Boundary terms in a cluster bound for the attractive Hubbard model on the stub chain at n = 1

Spin-½ electrons move on an infinite one-dimensional lattice with sites A, B and C in each cell. Each cell's bonds, with the far end's cell offset in brackets, are of two types:
  α (backbone): A–B, B–A(1)
  β (stubs): A–C
Coordination numbers are 3 for A, 2 for B, and 1 for C.

  H = −Σ_bonds t T_ij + Σ_sites (U/2) q_i²,

with T_ij = Σ_σ (c†_iσ c_jσ + h.c.) and q_i = n_i − 1. Here t = 1 and U = −1. There is n = 1 electron per site, and e is the ground-state energy per site.

Take the cluster A0 B0 C0 A1 B1 C1, with sites numbered 1 to 6 in that order. Sites are named by position, so B1 is site B of cell 1. Which equalities between the means of equivalent operators raise its lower bound on e most, once the weights of H's own terms are optimized?

Bounds are rounded outwards (lower ones down, upper ones up). Gaps and percentages come from the printed numbers.

Averaging a ground state over the lattice's symmetries keeps its energy and gives equivalent terms equal means. So if a cluster operator h has the same total coefficient, for each type of term, as one cell of H, then 3e = ⟨h⟩, which is at least the lowest level λ of h over all sectors of particle number and Sᶻ. Particle–hole symmetry makes a chemical potential unnecessary. A cluster's means refer to the lowest state of h, or to a mixture if there are several. The cluster has the bonds α 12 24 45, β 13 46. Equal weights give
  h = −(2/3)(T_12 + T_24 + T_45) − 0.5(T_13 + T_46) − 0.25(q_1² + q_2² + q_3² + q_4² + q_5² + q_6²),
and e ≥ −1.53451. The largest sector has 400 states. Some of the means that should agree are (uncertified)
  q_1² 0.562, q_4² 0.546;
  q_2² 0.593, q_5² 0.673;
  q_3² 0.718, q_6² 0.806;
  T_12 1.388, T_24 0.964, T_45 1.389;
  T_13 1.292, T_46 0.977.
The optimized weights round to
  h = −0.12 T_12 − 1.01 T_24 − 0.87 T_45 − 0.03 T_13 − 0.97 T_46 + 0.05 q_1² − 0.55 q_4² − 0.43 q_2² − 0.07 q_5² − 0.01 q_3² − 0.49 q_6².
With 0, 1, 2, … electrons the lowest levels are about −1.50, −2.72, −4.28, −4.369, −4.415, −4.404, −4.415, −4.404, −4.415, −4.369, −4.28, −2.72, −1.50. The proved minimum gives e ≥ −4.41510/3 = −1.47170. A separate certificate, not shown, has less rounded coefficients, and its own minimum over all particle numbers gives −1.47158.

Upper bounds come from trial states. Uncorrelated sites, filled at random so as to minimize just the on-site terms, have energy −0.5. A BCS state (on-site pair amplitudes up to 0.31) gives e ≤ −1.41509. Matrix-product states of bond dimension 16, 40 and 100 give e ≤ −1.41853, −1.42494 and −1.42556. A gap is the distance from a lower bound to −1.42556, relative to the energy −0.5 + 1.42556 = 0.92556 gained over the uncorrelated sites.

If operators F and G are equivalent in the lattice, a multiple of F − G may be added to h, and the best one forces ⟨F⟩ = ⟨G⟩. We write X_ij = Σ_σ (c†_iσ c_jσ + h.c.)(n_i,−σ − ½), Y_ij = Σ_σ (c†_iσ c_jσ + h.c.)(n_i,−σ − n_j,−σ)² and R_kij = c†_k↑ c†_k↓ (c_i↓ c_j↑ + c_j↓ c_i↑) + h.c. For the five types of operator whose means disagree most, among simple ones on up to three orbitals, imposing just the most violated relation gives
  T_34 − T_16, with mean 0.208: e ≥ −1.47050;
  q_6² T_34 − q_3² T_16, with mean 0.180: e ≥ −1.47049;
  q_1 T_26 − q_4 T_23, with mean 0.170: e ≥ −1.47032;
  R_423 − R_126, with mean 0.166: e ≥ −1.46982;
  Y_13 − Y_46, with mean 0.162: e ≥ −1.46943.
Each step below makes such trials and keeps the best, reoptimizing all coefficients. An arrow is a translation, and ~ another symmetry.
step | F | G | their sites | ⟨F⟩, ⟨G⟩ before | both after | lower bound | its rise as a share of the starting gap
1 | Y_13 | Y_46 | A0 C0 → A1 C1 | 0.919, 0.757 | 0.759 | −1.46943 | 4.7%
2 | R_423 | R_126 | A1 B0 C0 ~ A0 B0 C1 | −0.025, −0.167 | −0.039 | −1.46792 | 3.3%
3 | X_32 | X_65 | C0 B0 → C1 B1 | −0.137, −0.214 | −0.200 | −1.46685 | 2.3%
4 | X_23 | X_56 | B0 C0 → B1 C1 | −0.078, −0.134 | −0.098 | −1.46578 | 2.3%
5 | q_1 T_23 | q_4 T_56 | A0 B0 C0 → A1 B1 C1 | −0.283, −0.329 | −0.317 | −1.46568 | 0.2%
6 | R_456 | R_123 | A1 B1 C1 → A0 B0 C0 | 0.317, 0.286 | 0.309 | −1.46542 | 0.6%
7 | q_3 q_4 | q_1 q_6 | C0 A1 ~ A0 C1 | 0.003, −0.021 | 0.015 | −1.46539 | 0.1%
8 | T_16 | T_34 | A0 C1 ~ C0 A1 | −0.001, −0.014 | −0.009 | −1.46538 | 0.02%

At step 4 the largest mismatch, 0.085 between q_3 q_4 and q_1 q_6, would have gained 0.00034, against 0.00107 for the one kept.

Optimizing the weights of H's terms imposes 6 relations and gives −1.47158. Whole families, with S_i the spin at i, P_ij = c†_i↑ c†_i↓ c_j↓ c_j↑ + h.c. and S_ij = ½ c†_i σ c_j + h.c. (σ being the Pauli matrices), add to that:
family | more relations | lower bound | share of that gap closed
+ q_k² S_i·S_j | 19 | −1.46643 | 11%
+ S_i·S_j | 6 | −1.46709 | 10%
+ X_ij | 7 | −1.46772 | 8.4%
+ P_ij | 6 | −1.46797 | 7.8%
+ Y_ij | 4 | −1.46816 | 7.4%
+ R_kij | 7 | −1.46881 | 6.0%
+ q_i q_j | 6 | −1.46902 | 5.6%
+ q_k² T_ij | 12 | −1.46913 | 5.3%
+ q_i² q_j² | 6 | −1.46926 | 5.0%
+ q_k T_ij | 7 | −1.46936 | 4.8%
+ S_k·S_ij | 7 | −1.46983 | 3.8%
+ T_ij | 1 | −1.47050 | 2.3%
+ the families on up to two orbitals together | 36 | −1.46525 | 14%
+ the families on up to three orbitals together | 88 | −1.46523 | 14%
The first eight families' largest mismatches at the optimized weights are q_3² S_4·S_6 −0.077 against q_6² S_1·S_3 −0.116; S_4·S_6 −0.100 against S_1·S_3 −0.149; X_23 −0.076 against X_56 −0.173; P_12 0.304 against P_45 0.201; Y_13 0.919 against Y_46 0.757; R_423 −0.019 against R_126 −0.185; q_3 q_4 −0.031 against q_1 q_6 −0.145; q_6² T_34 −0.051 against q_3² T_16 −0.231.
The last row took 7 s from a warm start, and the eight chosen relations reach 98% of its gain over their starting point.

The gap 0.03967 of the best bound splits among the terms of H by the difference of their uncertified means:
term | coefficient per site | mean in the bound | in the best trial state | part of the gap
q_i² on A | −1/6 | 0.5524 | 0.5554 | −0.0005
q_i² on B | −1/6 | 0.6101 | 0.6547 | −0.0074
q_i² on C | −1/6 | 0.7864 | 0.7259 | 0.0101
T_ij on α bonds | −2/3 | 1.1752 | 1.0296 | 0.0971
T_ij on β bonds | −1/3 | 1.0708 | 1.2496 | −0.0596

Result: −1.46523 ≤ e ≤ −1.42556, a gap of 4.3%. The lower bound comes from adding the families on up to three orbitals together, by a separate certificate that is not shown. The best mean-field energy found, −1.41509, is too high by 0.01047 to 0.05014.